# Second-order perturbation theory made rigorous with dressed annihilators: 4 electrons in 4 orbitals of [HC≡C···H···CN]⁻ with H1 1.06 Å from C2 and 2.35 Å from C5

The reacting complex [HC≡C···H···CN]⁻, with H1 1.06 Å from C2 and 2.35 Å from C5, in a straight line. Bond lengths in Å: C5–N 1.14. We keep 4 electrons in 4 localized RHF/6-31G orbitals, and freeze the other 24. Filled in the mean field: 1 = sp(C5), 2 = π(C5–N). Empty: 3 = π*(C5–N), 4 = σ*(H1–C2).

H = Σ h_pq E_pq + ½ Σ (pq|rs) (E_pq E_rs − δ_qr E_ps), where E_pq = a†_p↑ a_q↑ + a†_p↓ a_q↓. It is defined by these rounded integrals, in units of 10 millihartree, with h_pq = h_qp and (pq|rs) = (qp|rs) = (rs|pq). Any others are zero.
h11 = −157, h22 = −145, h33 = −114, h14 = 13, h23 = −14
(11|11) = 61, (11|22) = 38, (11|33) = 46, (11|44) = 28, (22|22) = 52, (22|33) = 51, (22|44) = 18, (33|33) = 55, (33|44) = 20, (44|44) = 69
(12|12) = 3, (13|13) = 6, (14|14) = 2, (23|23) = 15
(11|14) = −6, (11|23) = 12, (22|14) = −4, (22|23) = −5, (33|14) = −5, (33|23) = −1, (44|14) = 4, (44|23) = 4
(12|13) = 4, (12|34) = −1, (13|24) = −1, (13|34) = −1, (14|23) = −2

Proved bounds are rounded outwards, and the gaps between them come from the printed numbers. Means, estimates and other approximate numbers below are rounded one at a time, so a list of them can miss its exact total in the last digit, and one that shows as zero may just be small.

The aim is to bound the lowest energy E of 4 electrons from below. The plan, which follows Hastings, is to square operators that annihilate the ground state to first order in the repulsion. Write E12 for E_pq with p = 1 and q = 2, n1 = E11, T12 = E12 + E21, a1 = a_1↑ and |A|² = A†A.

## Normal order about the mean field

The mean-field determinant Φ = |2200⟩ has the energy −345, which is worked out below. Let i and j run over its filled orbitals and a and b over its empty ones, and count holes and excited electrons by x1 = 2 − n1, x2 = 2 − n2, x3 = n3 and x4 = n4. Then
H = −345 + F + V + V† + W,
where V = ½ Σ (ia|jb) E_ai E_bj excites two electrons:
V = 3 E31² − E31E42 + E41² − 2 E41E32 + 7.5 E32²
W is the rest of the repulsion, written with operators X_pq (p ≤ q) that give zero on Φ: the de-excitations E_ia, the T_ij and T_ab, and δn_p, which is n_p less its value in Φ. It is Σ (pq|rs) X_pq† X_rs, with a factor ½ on each term in which neither X is a de-excitation. That leaves a one-electron operator F. It is the Fock operator, measured from Φ,
23 x1 + 20 x2 + 59 x3 + 90 x4 − T14 + T23
less the self-repulsion that W gives to a single hole or excited electron, which is ½ Σ_k (ik|kj) or ½ Σ_c (ac|cb), summed over the orbitals on its own side:
F = −9 x1 − 7.5 x2 + 31.5 x3 + 55.5 x4 − T14 + T23

## A trial state

H is small enough to diagonalize numerically, so we use the ground state and its energy to choose a short trial state, allowing up to seven configurations and 26 determinants in all. For an upper bound, mix these configurations, where |↑20↓⟩ means a†_1↑ a†_2↑ a†_2↓ a†_4↓ acting on the vacuum, and so on:
φ1 = |2200⟩
φ2 = |2020⟩
φ3 = |0220⟩
φ4 = |↑↑↓↓⟩ − 2|↑↓↑↓⟩ + |↑↓↓↑⟩ + |↓↑↑↓⟩ − 2|↓↑↓↑⟩ + |↓↓↑↑⟩
φ5 = |↑20↓⟩ − |↓20↑⟩
The determinant |2200⟩ has the energy −2·157 − 2·145 + 61 + 52 + 4·38 − 2·3 = −345. By the Slater–Condon rules, the lower triangle of ⟨φi|H + 345|φj⟩ is
φ1: 0
φ2: 15, 91
φ3: 6, 3, 108
φ4: −12, −6, 6, 1608
φ5: −2, 0, −2, −42, 178
Take ψ = 200 φ1 − 32 φ2 − 10 φ3 + φ4 + 2 φ5. Then ⟨ψ|H + 345|ψ⟩ = −114000 and ⟨ψ|ψ⟩ = 41144, so E ≤ −345 − 114000/41144 ≤ −347.77.

For comparison, second-order perturbation theory lowers the energy by Σ (ia|jb)(2 (ia|jb) − (ib|ja))/(ε_a + ε_b − ε_i − ε_j). With the diagonal of the Fock matrix as ε, and one term for each set of orbitals, that is 36/164 + 12/192 + 4/226 + 225/158 ≈ 1.72. It is an estimate, and not a bound in either direction.

## Dropping the rest of the repulsion

W gives zero on Φ, so dropping it costs nothing at first order. But it has to be nonnegative, and the factor ½, or the rounding of the integrals, can spoil that. Here T12² has the coefficient 1.5, |E13|² has 6 and each of their cross terms 4, whose square is more than the product. Add a little of some |X|², and pay for that out of F, using |E_ia|² ≤ x_i + x_a, δn_p² ≤ 2 x_p, and T_pq² ≤ 2 x_p + 2 x_q for two filled or two empty orbitals. Where W has some to spare, it can give to F instead, because an integer q has q² ≥ ±q. We tune these amounts numerically for the best bound, together with the weights of the squares in the next section.

Since the δn add up to zero, δn4 can be eliminated, and an exact Cholesky factorization of the coefficients then shows that
W + 0.9 δn1² + 0.1 δn2² + 1.1 T12² + 1.4|E13|² + 1.4|E14|² + 1.3|E24|² + 0.3 T34² − 1.3 δn3² − 1.8 δn4² ≥ 0.
The terms after W are at most 6.8 x1 + 3.7 x2 + 0.7 x3 + 1.5 x4, which comes out of F.

## Dressing the annihilators

To first order the ground state is (1 − ½ Σ t_iajb E_ai E_bj) Φ, for some amplitudes t. To that order it is annihilated by a_a + θ_a and by a_i† + θ_i, where
θ_a = Σ t_iajb a_i E_bj (summed over i, j, b) and θ_i = −Σ t_iajb a_a† E_bj (summed over a, j, b).
Square each of these with a weight w_p, and add its partner w_p |θ_p†|², and the same for spin down. The squares contain w_p x_p, which comes out of F. Their cross terms add up to exactly V + V† if
t_iajb = (ia|jb)/(w_i + w_a + w_j + w_b).
What remains is the anticommutator w_p (θ†θ + θθ†), in which the partner has cancelled the terms with six fermion operators. To bound it, expand θ = Σ c_m m, where each m is a different product of three operators that create holes or excited electrons. Each m†m + mm† is at most 1. If m and m′ have no factor in common, m† anticommutes with m′. If they share one or two factors, their cross terms are at most ½ |c c′| or |c c′| times the number of holes and excited electrons in the spin orbitals that they don't share.

The constants add up to the second-order formula with w_a in place of ε_a and −w_i in place of ε_i, so the weights should be as large as F allows. Its coefficients of x, after paying for W, are (−15.8, −11.2, 30.8, 54). There are as many holes as excited electrons, so a chemical potential can move any amount from one side to the other. Only the sums w_i + w_a matter, and the tightest limit is about w1 + w3 ≤ 15. It can be worth exceeding a limit, but then the leftover one-electron operator goes negative, and that is paid for below. To avoid that, some must also be kept back for the cross terms, and a term b T_pq between two filled or two empty orbitals needs the amounts kept back from them to have a product of about b² or more. We alternate between tuning and adjusting what is kept back for the cross terms, and stop after three adjustments. Tuning the weights numerically, together with the changes to W, gives
w1 = 6.7, w2 = 9.4, w3 = 6.7, w4 = 16
The second-order formula then gives 36/26.8 + 12/38.8 + 4/45.4 + 225/32.2 ≈ 8.73.
With Σ for the sum over the two spins, and rounding up,
θ1 = −(6/26.8) a3†E31 + (1/38.8) a3†E42 − (2/45.4) a4†E41 + (2/38.8) a4†E32
6.7 Σ (θ1†θ1 + θ1θ1†) ≤ 0.76 + 0.1 x1 + 0.11 x2 + 0.18 x3 + 0.18 x4
θ2 = (2/38.8) a3†E41 − (15/32.2) a3†E32 + (1/38.8) a4†E31
9.4 Σ (θ2†θ2 + θ2θ2†) ≤ 4.16 + 0.25 x1 + 0.23 x2 + 0.25 x3 + 0.26 x4
θ3 = (6/26.8) a1E31 − (1/38.8) a1E42 − (2/38.8) a2E41 + (15/32.2) a2E32
6.7 Σ (θ3†θ3 + θ3θ3†) ≤ 3.64 + 0.96 x1 + 0.96 x2 + 0.24 x3 + 0.26 x4
θ4 = (2/45.4) a1E41 − (2/38.8) a1E32 − (1/38.8) a2E31
16 Σ (θ4†θ4 + θ4θ4†) ≤ 0.19 + 0.07 x1 + 0.08 x2 + 0.07 x3 + 0.04 x4

Subtracting all this leaves the one-electron operator
−23.88 x1 − 21.98 x2 + 23.36 x3 + 37.26 x4 − T14 + T23
It is zero in Φ. Filling the lowest eigenvectors of its matrix, with their eigenvalues bounded in exact arithmetic, shows that it is never below −1.2. Hence
E ≥ −345 − 0.76 − 4.16 − 3.64 − 0.19 − 1.2 = −354.95

The lower bound is at most 7.18 below the upper bound. Evaluating each nonnegative part in ψ shows where that slack lies.

| part | slack |
| --- | --- |
| the squares of the dressed operators | 4.01 |
| their partners | 0.20 |
| the bounds on the anticommutators | 0.17 |
| the dropped W, and the bounds on the terms added to it | 1.56 |
| the leftover one-electron operator | 1.23 |
| rounding of the total and of the rows above | 0.01 |

We also tried keeping parts of |E13|² and |E23|² back from W and dressing them too, but that raised the bound by only about 0.14, so we stay with the simpler proof. For such a try we roughly estimate each de-excitation's gain, and take up to four, in the order of their orbitals, from those whose estimates are over 8% of the largest.

## Result

So −354.95 ≤ E ≤ −347.77 is proved for this Hamiltonian. The window is 7.18 wide (about 72 millihartree), against the 2.77 by which the upper bound lies below the mean-field determinant. Diagonalizing in floating point gives E ≈ −347.81, which isn't part of the proof.

# The same method for 4 electrons in 4 orbitals of [HC≡C···H···CN]⁻ with H1 1.28 Å from C2 and 1.29 Å from C5

The reacting complex [HC≡C···H···CN]⁻, with H1 1.28 Å from C2 and 1.29 Å from C5, in a straight line. Bond lengths in Å: C5–N 1.14. We keep 4 electrons in 4 localized RHF/6-31G orbitals, and freeze the other 24. Filled in the mean field: 1 = σ(H1–C5), 2 = π(C5–N). Empty: 3 = π*(C5–N), 4 = σ*(C2–H1–C5).

H = Σ h_pq E_pq + ½ Σ (pq|rs) (E_pq E_rs − δ_qr E_ps), where E_pq = a†_p↑ a_q↑ + a†_p↓ a_q↓. It is defined by these rounded integrals, in units of 10 millihartree, with h_pq = h_qp and (pq|rs) = (qp|rs) = (rs|pq). Any others are zero.
h11 = −179, h22 = −152, h33 = −121, h44 = −50, h14 = −19, h23 = −16
(11|11) = 65, (11|22) = 39, (11|33) = 46, (11|44) = 53, (22|22) = 52, (22|33) = 52, (22|44) = 29, (33|33) = 55, (33|44) = 34, (44|44) = 70
(12|12) = 3, (13|13) = 5, (14|14) = 10, (23|23) = 15, (24|24) = 1, (34|34) = 1
(11|14) = 7, (11|23) = 12, (22|14) = 7, (22|23) = −5, (33|14) = 8, (33|23) = −1, (44|14) = −8, (44|23) = 8
(12|13) = 4, (12|24) = 1, (12|34) = 2, (13|24) = 2, (13|34) = 2, (14|23) = 3, (24|34) = 1

The aim is to bound the lowest energy E of 4 electrons from below.

## Normal order about the mean field

The mean-field determinant Φ = |2200⟩ has the energy −395, which is worked out below. Let i and j run over its filled orbitals and a and b over its empty ones, and count holes and excited electrons by x1 = 2 − n1, x2 = 2 − n2, x3 = n3 and x4 = n4. Then
H = −395 + F + V + V† + W,
where V = ½ Σ (ia|jb) E_ai E_bj excites two electrons:
V = 2.5 E31² + 2 E31E42 + 5 E41² + 3 E41E32 + 7.5 E32² + 0.5 E42²
W is the rest of the repulsion, written with operators X_pq (p ≤ q) that give zero on Φ: the de-excitations E_ia, the T_ij and T_ab, and δn_p, which is n_p less its value in Φ. That leaves a one-electron operator F. It is the Fock operator, measured from Φ,
39 x1 + 25 x2 + 55 x3 + 103 x4 + T14 − T23
less the self-repulsion that W gives to a single hole or excited electron, which is ½ Σ_k (ik|kj) or ½ Σ_c (ac|cb), summed over the orbitals on its own side:
F = 5 x1 − 2.5 x2 + 27 x3 + 67.5 x4 + T14 − T23

## A trial state

H is small enough to diagonalize numerically, so we use the ground state and its energy to choose a short trial state, allowing up to seven configurations and 26 determinants in all. For an upper bound, mix these configurations, where |2↑↓0⟩ means a†_1↑ a†_1↓ a†_2↑ a†_3↓ acting on the vacuum, and so on:
φ1 = |2200⟩
φ2 = |2020⟩
φ3 = |0202⟩
φ4 = |↑↓↑↓⟩ − |↑↓↓↑⟩ − |↓↑↑↓⟩ + |↓↑↓↑⟩
φ5 = |0220⟩
φ6 = |2↑↓0⟩ − |2↓↑0⟩
φ7 = |↑20↓⟩ − |↓20↑⟩
The determinant |2200⟩ has the energy −2·179 − 2·152 + 65 + 52 + 4·39 − 2·3 = −395. By the Slater–Condon rules, the lower triangle of ⟨φi|H + 395|φj⟩ is
φ1: 0
φ2: 15, 89
φ3: 10, 0, 227
φ4: −10, 2, 2, 538
φ5: 5, 3, 1, 4, 134
φ6: −2, 6, 0, −6, −8, 116
φ7: 2, 0, −28, 16, 4, 8, 218
Take ψ = 100 φ1 − 16 φ2 − 5 φ3 + 2 φ4 − 3 φ5 + 2 φ6 − 2 φ7. Then ⟨ψ|H + 395|ψ⟩ = −34385 and ⟨ψ|ψ⟩ = 10322, so E ≤ −395 − 34385/10322 ≤ −398.33.

For comparison, second-order perturbation theory lowers the energy by Σ (ia|jb)(2 (ia|jb) − (ib|ja))/(ε_a + ε_b − ε_i − ε_j). With the diagonal of the Fock matrix as ε, and one term for each set of orbitals, that is 25/188 + 28/222 + 100/284 + 225/160 + 1/256 ≈ 2.02.

## Dropping the rest of the repulsion

W gives zero on Φ, so dropping it costs nothing at first order. But it has to be nonnegative, and the factor ½, or the rounding of the integrals, can spoil that. Here T12² has the coefficient 1.5, |E13|² has 5 and each of their cross terms 4, whose square is more than the product. Add a little of some |X|², and pay for that out of F, using |E_ia|² ≤ x_i + x_a, δn_p² ≤ 2 x_p, and T_pq² ≤ 2 x_p + 2 x_q for two filled or two empty orbitals. Where W has some to spare, it can give to F instead, because an integer q has q² ≥ ±q.

Since the δn add up to zero, δn4 can be eliminated, and an exact Cholesky factorization of the coefficients then shows that
W + 0.5 δn1² + 0.8 δn2² + 1.9 δn4² + T12² + 1.8|E13|² + 3.9|E14|² + 0.6 T34² − δn3² ≥ 0.
The terms after W are at most 8.7 x1 + 3.6 x2 + 2 x3 + 8.9 x4, which comes out of F.

## Dressing the annihilators

The constants add up to the second-order formula with w_a in place of ε_a and −w_i in place of ε_i, so the weights should be as large as F allows. Its coefficients of x, after paying for W, are (−3.7, −6.1, 25, 58.6). Only the sums w_i + w_a matter, and the tightest limit is about w2 + w3 ≤ 18.9. It can be worth exceeding a limit, but then the leftover one-electron operator goes negative, and that is paid for below. Tuning the weights numerically, together with the changes to W, gives
w1 = 11, w2 = 7.5, w3 = 7.5, w4 = 32
The second-order formula then gives 25/37 + 28/58 + 100/86 + 225/30 + 1/79 ≈ 9.83.
With Σ for the sum over the two spins, and rounding up,
θ1 = −(5/37) a3†E31 − (2/58) a3†E42 − (10/86) a4†E41 − (3/58) a4†E32
11 Σ (θ1†θ1 + θ1θ1†) ≤ 0.8 + 0.15 x1 + 0.16 x2 + 0.35 x3 + 0.35 x4
θ2 = −(3/58) a3†E41 − (15/30) a3†E32 − (2/58) a4†E31 − (1/79) a4†E42
7.5 Σ (θ2†θ2 + θ2θ2†) ≤ 3.82 + 0.22 x1 + 0.2 x2 + 0.27 x3 + 0.27 x4
θ3 = (5/37) a1E31 + (2/58) a1E42 + (3/58) a2E41 + (15/30) a2E32
7.5 Σ (θ3†θ3 + θ3θ3†) ≤ 4.09 + 0.78 x1 + 0.78 x2 + 0.25 x3 + 0.26 x4
θ4 = (10/86) a1E41 + (3/58) a1E32 + (2/58) a2E31 + (1/79) a2E42
32 Σ (θ4†θ4 + θ4θ4†) ≤ 1.15 + 0.34 x1 + 0.35 x2 + 0.27 x3 + 0.22 x4

Subtracting all this leaves the one-electron operator
−16.19 x1 − 15.09 x2 + 16.36 x3 + 25.5 x4 + T14 − T23
It is zero in Φ. Filling the lowest eigenvectors of its matrix, with their eigenvalues bounded in exact arithmetic, shows that it is never below −1.32. Hence
E ≥ −395 − 0.8 − 3.82 − 4.09 − 1.15 − 1.32 = −406.18

The lower bound is at most 7.85 below the upper bound.

| part | slack |
| --- | --- |
| the squares of the dressed operators | 4.41 |
| their partners | 0.21 |
| the bounds on the anticommutators | 0.22 |
| the dropped W, and the bounds on the terms added to it | 1.70 |
| the leftover one-electron operator | 1.31 |

We also tried keeping part of |E23|² back from W and dressing it too, but that raised the bound by only about 0.16, so we stay with the simpler proof.

## Result

So −406.18 ≤ E ≤ −398.33 is proved for this Hamiltonian. The window is 7.85 wide (about 79 millihartree), against the 3.33 by which the upper bound lies below the mean-field determinant. Diagonalizing in floating point gives E ≈ −398.37, which isn't part of the proof.

# The same method for one C–H σ bond and one C–N π bond of [HC≡C···H···CN]⁻ with H1 2.34 Å from C2 and 1.07 Å from C5

The reacting complex [HC≡C···H···CN]⁻, with H1 2.34 Å from C2 and 1.07 Å from C5, in a straight line. Bond lengths in Å: C5–N 1.14. We keep 4 electrons in 4 localized RHF/6-31G orbitals, and freeze the other 24. Filled in the mean field: 1 = σ(H1–C5), 2 = π(C5–N). Empty: 3 = π*(C5–N), 4 = σ*(H1–C5).

H = Σ h_pq E_pq + ½ Σ (pq|rs) (E_pq E_rs − δ_qr E_ps), where E_pq = a†_p↑ a_q↑ + a†_p↓ a_q↓. It is defined by these rounded integrals, in units of 10 millihartree, with h_pq = h_qp and (pq|rs) = (qp|rs) = (rs|pq). Any others are zero.
h11 = −206, h22 = −162, h33 = −130, h44 = −98, h14 = 17, h23 = −17
(11|11) = 70, (11|22) = 38, (11|33) = 44, (11|44) = 65, (22|22) = 52, (22|33) = 53, (22|44) = 34, (33|33) = 56, (33|44) = 39, (44|44) = 68
(12|12) = 2, (13|13) = 4, (14|14) = 15, (23|23) = 16, (24|24) = 1, (34|34) = 2
(11|14) = −3, (11|23) = 12, (22|14) = −8, (22|23) = −4, (33|14) = −9, (33|23) = −2, (44|14) = 4, (44|23) = 11
(12|13) = 3, (12|24) = −1, (12|34) = −2, (13|24) = −2, (13|34) = −3, (14|23) = −3, (24|34) = 1

The aim is to bound the lowest energy E of 4 electrons from below.

## Normal order about the mean field

The mean-field determinant Φ = |2200⟩ has the energy −466, which is worked out below. Let i and j run over its filled orbitals and a and b over its empty ones, and count holes and excited electrons by x1 = 2 − n1, x2 = 2 − n2, x3 = n3 and x4 = n4. Then
H = −466 + F + V + V† + W,
where V = ½ Σ (ia|jb) E_ai E_bj excites two electrons:
V = 2 E31² − 2 E31E42 + 7.5 E41² − 3 E41E32 + 8 E32² + 0.5 E42²
W is the rest of the repulsion, written with operators X_pq (p ≤ q) that give zero on Φ: the de-excitations E_ia, the T_ij and T_ab, and δn_p, which is n_p less its value in Φ. That leaves a one-electron operator F. It is the Fock operator, measured from Φ,
62 x1 + 36 x2 + 44 x3 + 84 x4 − T14
less the self-repulsion that W gives to a single hole or excited electron, which is ½ Σ_k (ik|kj) or ½ Σ_c (ac|cb), summed over the orbitals on its own side:
F = 26 x1 + 9 x2 + 15 x3 + 49 x4 − T14

## A trial state

H is small enough to diagonalize numerically, so we use the ground state and its energy to choose a short trial state, allowing up to seven configurations and 26 determinants in all. For an upper bound, mix these configurations, where |2200⟩ means a†_1↑ a†_1↓ a†_2↑ a†_2↓ acting on the vacuum, and so on:
φ1 = |2200⟩
φ2 = |2020⟩
φ3 = |0202⟩
φ4 = |↑↓↑↓⟩ − |↑↓↓↑⟩ − |↓↑↑↓⟩ + |↓↑↓↑⟩
φ5 = |0220⟩
φ6 = |0022⟩
The determinant |2200⟩ has the energy −2·206 − 2·162 + 70 + 52 + 4·38 − 2·2 = −466. By the Slater–Condon rules, the lower triangle of ⟨φi|H + 466|φj⟩ is
φ1: 0
φ2: 16, 88
φ3: 15, 0, 200
φ4: 10, −2, −2, 516
φ5: 4, 2, 2, −4, 170
φ6: 0, 15, 16, 10, 1, 286
Take ψ = 100 φ1 − 18 φ2 − 7 φ3 − 2 φ4 − 2 φ5 + φ6. Then ⟨ψ|H + 466|ψ⟩ = −43698 and ⟨ψ|ψ⟩ = 10394, so E ≤ −466 − 43698/10394 ≤ −470.20.

For comparison, second-order perturbation theory lowers the energy by Σ (ia|jb)(2 (ia|jb) − (ib|ja))/(ε_a + ε_b − ε_i − ε_j). With the diagonal of the Fock matrix as ε, and one term for each set of orbitals, that is 16/212 + 28/226 + 225/292 + 256/160 + 1/240 ≈ 2.57.

## Dropping the rest of the repulsion

W gives zero on Φ, so dropping it costs nothing at first order. But it has to be nonnegative, and the factor ½, or the rounding of the integrals, can spoil that. Here T12² has the coefficient 1, |E13|² has 4 and each of their cross terms 3, whose square is more than the product. Add a little of some |X|², and pay for that out of F, using |E_ia|² ≤ x_i + x_a, δn_p² ≤ 2 x_p, and T_pq² ≤ 2 x_p + 2 x_q for two filled or two empty orbitals. Where W has some to spare, it can give to F instead, because an integer q has q² ≥ ±q.

Since the δn add up to zero, δn4 can be eliminated, and an exact Cholesky factorization of the coefficients then shows that
W + 1.7 δn4² + 0.8 T12² + 2.9|E13|² + 2.8|E14|² + 0.8 T34² − 2.2 δn1² − 0.6 δn2² ≥ 0.
The terms after W are at most 5.1 x1 + x2 + 4.5 x3 + 7.8 x4, which comes out of F.

## Dressing the annihilators

The constants add up to the second-order formula with w_a in place of ε_a and −w_i in place of ε_i, so the weights should be as large as F allows. Its coefficients of x, after paying for W, are (20.9, 8, 10.5, 41.2). Only the sums w_i + w_a matter, and the tightest limit is about w2 + w3 ≤ 18.5. It can be worth exceeding a limit, but then the leftover one-electron operator goes negative, and that is paid for below. Tuning the weights numerically, together with the changes to W, gives
w1 = 21, w2 = 8, w3 = 8, w4 = 32
The second-order formula then gives 16/58 + 28/69 + 225/106 + 256/32 + 1/80 ≈ 10.82.
With Σ for the sum over the two spins, and rounding up,
θ1 = −(4/58) a3†E31 + (2/69) a3†E42 − (15/106) a4†E41 + (3/69) a4†E32
21 Σ (θ1†θ1 + θ1θ1†) ≤ 1.17 + 0.2 x1 + 0.22 x2 + 0.44 x3 + 0.44 x4
θ2 = (3/69) a3†E41 − (16/32) a3†E32 + (2/69) a4†E31 − (1/80) a4†E42
8 Σ (θ2†θ2 + θ2θ2†) ≤ 4.05 + 0.19 x1 + 0.18 x2 + 0.25 x3 + 0.25 x4
θ3 = (4/58) a1E31 − (2/69) a1E42 − (3/69) a2E41 + (16/32) a2E32
8 Σ (θ3†θ3 + θ3θ3†) ≤ 4.13 + 0.49 x1 + 0.49 x2 + 0.2 x3 + 0.21 x4
θ4 = (15/106) a1E41 − (3/69) a1E32 − (2/69) a2E31 + (1/80) a2E42
32 Σ (θ4†θ4 + θ4θ4†) ≤ 1.48 + 0.33 x1 + 0.34 x2 + 0.25 x3 + 0.22 x4

Subtracting all this leaves the one-electron operator
−1.31 x1 − 1.23 x2 + 1.36 x3 + 8.08 x4 − T14
It is zero in Φ. Filling the lowest eigenvectors of its matrix, with their eigenvalues bounded in exact arithmetic, shows that it is never below −0.29. Hence
E ≥ −466 − 1.17 − 4.05 − 4.13 − 1.48 − 0.29 = −477.12

The lower bound is at most 6.92 below the upper bound.

| part | slack |
| --- | --- |
| the squares of the dressed operators | 3.98 |
| their partners | 0.28 |
| the bounds on the anticommutators | 0.21 |
| the dropped W, and the bounds on the terms added to it | 2.07 |
| the leftover one-electron operator | 0.37 |
| rounding of the total and of the rows above | 0.01 |

We also tried keeping parts of |E14|² and |E23|² back from W and dressing them too, but that raised the bound by only about 0.17, so we stay with the simpler proof.

## Result

So −477.12 ≤ E ≤ −470.20 is proved for this Hamiltonian. The window is 6.92 wide (about 69 millihartree), against the 4.2 by which the upper bound lies below the mean-field determinant. Diagonalizing in floating point gives E ≈ −470.26, which isn't part of the proof.